A moment bootstrap for the t–J model on a two-dimensional net with pentagons and three sites per cell at n = 2/3

Spin-½ electrons move on an infinite two-dimensional lattice with sites A, B and C in each cell, and the operators c are projected so that no site is doubly occupied. Each cell's bonds, with the far end's cell offset in brackets, are of three types:
  α: A–B, A–B(1,1)
  β: B–C, A–C(1,0)
  γ: C–C(1,1)
Coordination numbers are 3 for A and B, and 4 for C.

  H = Σ_bonds [−t T_ij + J(S_i·S_j − (1/4) n_i n_j)],

with T_ij = Σ_σ (c†_iσ c_jσ + h.c.), n_i = n_i↑ + n_i↓ and S_i the spin at i. Here t = 1 and J = 0.5. There are n = 2/3 electrons per site, or 2 per cell, and e is the ground-state energy per site. Which families of operators raise the lower bound on e most?

Bounds on e are rounded outwards (lower ones down, upper ones up). Gaps and percentages come from the rounded bounds.

For any operators O_a, the matrix ⟨O_a† O_b⟩ is positive semidefinite. The expectation values (moments) of a ground state averaged over the symmetries of H obey this. So the least energy of all symmetric moments that do, and that have the given density, is a lower bound, which a sum of squares certifies. Sites are named by position, so B10 is site B of cell (1,0). The equations of motion
  [c↑(A00), H] = −[c↑(B00) + c↑(C10) + c↑(B11)] − 0.125 [n(B00) + n(C10) + n(B11)] c↑(A00) + 0.25([S(B00) + S(C10) + S(B11)]·σ c(A00))↑ + 0.5 n(A00) [c↑(B00) + c↑(C10) + c↑(B11)] − (S(A00)·σ [c(B00) + c(C10) + c(B11)])↑,
  [c↑(C11), H] = −[c↑(C00) + c↑(A01) + c↑(B11) + c↑(C22)] − 0.125 [n(C00) + n(A01) + n(B11) + n(C22)] c↑(C11) + 0.25([S(C00) + S(A01) + S(B11) + S(C22)]·σ c(C11))↑ + 0.5 n(C11) [c↑(C00) + c↑(A01) + c↑(B11) + c↑(C22)] − (S(C11)·σ [c(C00) + c(A01) + c(B11) + c(C22)])↑
suggest which O to try, with σ the Pauli matrices.

Positive density matrices on single bonds, kept throughout, give e ≥ −1.3954. At that optimum the amplitudes g = ⟨c†_i↑ c_j↑⟩ around site C have Σg² = 2 × 0.174² + 2 × 0.207² ≈ 0.146, within Pauli's limit ⟨n↑⟩(1 − ⟨n↑⟩) = 0.293 × 0.707 ≈ 0.207. Operators are taken from windows: those of radius 0 to 3, counted in bonds, around the sites A00 C10 hold 2, 7, 17 and 33 sites. Taking as O every c_i and c†_i in the largest window gives −1.3588. That optimum has Σg² = 2 × 0.158² + 2 × 0.135² ≈ 0.086. The site is empty, spin up or spin down with probabilities 0.300, 0.350 and 0.350, and Cauchy–Schwarz limits Σg² to 0.300 × 0.350 ≈ 0.105. With windows of radius 0, 1, 2 and 3 this bound is −1.3954, −1.3889, −1.3797 and −1.3588.

Upper bounds come from trial states. Uncorrelated sites, filled at random, have energy −5/54. A Fermi sea with one fixed spin direction on each site (a net spin of 0.33 per site) gives e ≤ −0.7407. Separate strips holding 9/10 of the bonds, in matrix-product states of bond dimension 120, give e ≤ −0.8055. A gap is the distance from a lower bound to −0.8055, relative to the energy −5/54 + 0.8055 ≈ 0.7129 gained over the uncorrelated sites.

Each round now tries every remaining family and keeps the best. One-site operators fill the window of radius 2, and the others that of radius 1, which has 6 bonds. Here a pair i, j is a bond; a triple i, j, k is any three connected sites; l is two bonds from i; ñ_i = n_i − 2/3. Adjoints and all spin components are included. The 5-site ρ is the density matrix of the sites A00 B00 C00 B11 C11. A ground state also has ⟨[H, O]⟩ = 0, which is tried for number-conserving O of low degree whose equation needs no new moments. Trials above a size limit were skipped. Each entry is the rise of the rounded lower bound, in percent of the distance 0.5533 from −1.3588 to the upper bound, and 0 stands for anything under 0.05.
family | new moments at first | round 1 | round 2 | round 3 | round 4 | round 5 | round 6
{n_i, S_i, c†_i c_j} | 132 | 35.9 | 0.1 | 0.3 | 0 | 0 | 0
c_i c_j | 16 | 0 | 0 | 0 | 0 | 0 | 0
ñ_i c_j | 125 | 20.9 | 1.2 | 1.1 | kept | kept | kept
S_i c_j | 142 | 62.6 | kept | kept | kept | kept | kept
S_i S_j | 19 | 3.7 | 0 | 0 | 0 | 0 | 0
c†_i c_j c_k | 821 | 19.3 | 3.6 | kept | kept | kept | kept
ñ_i ñ_j c_k | 440 | 3.6 | 0.2 | not tried | not tried | not tried | not tried
c_i c_j c_k | 150 | 0 | 0 | 0.9 | 0.4 | kept | kept
c_i c_l | 64 | 0 | 0 | 0.1 | 0 | 0 | 0
S_i c_l | 346 | 0 | 2.4 | not tried | not tried | not tried | not tried
S_i S_l | 66 | 0 | 0 | 0 | 0 | 0 | 0
5-site ρ | 317 | 56.6 | 1.1 | 0.4 | 0.2 | 0.1 | 0.2
⟨[H, O]⟩ = 0 | 0 | no equations | no equations | 0 | 0.1 | 0.1 | kept
Once S_i c_j is in, the gain from S_i c_l grows from 0% to 2.4%. Once c†_i c_j c_k is in, the gain from c_i c_j c_k grows from 0% to 0.9%. Most of what 5-site ρ offered in round 1 is also supplied by S_i c_j. Most of what {n_i, S_i, c†_i c_j} offered in round 1 is also supplied by S_i c_j.

In the ladder each row adds to those above it. The last columns are some uncertified means at one optimum. Sums and limits use their unrounded values.
added | moments | largest matrix | seconds for this solve alone | lower bound | gap | T_ij on α | S_i·S_j on α | T_ij on β | S_i·S_j on β | T_ij on γ | Σg² | its Cauchy–Schwarz limit
bonds only | 11 | 2 | <0.1 | −1.3954 | 83% | 0.587 | −0.310 | 0.696 | −0.220 | 0.826 | 0.146 | 0.121
c_i | 70 | 33 | <0.1 | −1.3588 | 78% | 0.700 | −0.225 | 0.631 | −0.269 | 0.540 | 0.086 | 0.105
S_i c_j | 212 | 45 | 0.1 | −1.0122 | 29% | 0.550 | −0.137 | 0.430 | −0.183 | 0.446 | 0.048 | 0.111
c†_i c_j c_k | 1098 | 99 | 3 | −0.9923 | 26% | 0.540 | −0.120 | 0.457 | −0.137 | 0.421 | 0.048 | 0.110
ñ_i c_j | 1282 | 111 | 3 | −0.9860 | 25% | 0.528 | −0.126 | 0.450 | −0.133 | 0.439 | 0.049 | 0.111
c_i c_j c_k | 1290 | 111 | 3 | −0.9840 | 25% | 0.527 | −0.125 | 0.452 | −0.125 | 0.443 | 0.050 | 0.112
⟨[H, O]⟩ = 0 | 1290 | 111 | 3 | −0.9832 | 25% | 0.529 | −0.128 | 0.445 | −0.124 | 0.445 | 0.050 | 0.112
5-site ρ | 1512 | 111 | 5 | −0.9823 | 25% | 0.530 | −0.127 | 0.447 | −0.122 | 0.443 | 0.050 | 0.112
A spin with four neighbours has Σ_j S_i·S_j ≥ −1.5. In the row 'c_i', site C holds a spin with probability 0.700, which allows −1.050, yet the sum is −1.183. The later rows respect this to 0.01 at that site.

From the bound −0.9823 after round 6, leaving out c_i costs 0.0413; S_i c_j costs 0.0208; c†_i c_j c_k costs 0.0181; ñ_i c_j costs 0.0043; c_i c_j c_k costs 0.0019; ⟨[H, O]⟩ = 0 costs 0.0009; 5-site ρ costs 0.0009.

The gap 0.1768 of the best bound splits among the terms of H by the difference of their uncertified means:
term | coefficient per site | mean in the bound | in the best trial state | part of the gap
T_ij on α bonds | −2/3 | 0.5295 | 0.4188 | 0.074
S_i·S_j on α bonds | 1/3 | −0.1269 | −0.1075 | 0.006
T_ij on β bonds | −2/3 | 0.4471 | 0.3933 | 0.036
S_i·S_j on β bonds | 1/3 | −0.1222 | −0.1023 | 0.007
T_ij on γ bonds | −1/3 | 0.4431 | 0.2936 | 0.050
S_i·S_j on γ bonds | 1/6 | −0.1174 | −0.0733 | 0.007
Three smaller terms, not listed, make up −0.003.

Result: −0.9823 ≤ e ≤ −0.8055, a gap of 25%. The best mean-field energy found, −0.7407, is too high by 0.0648 to 0.2416.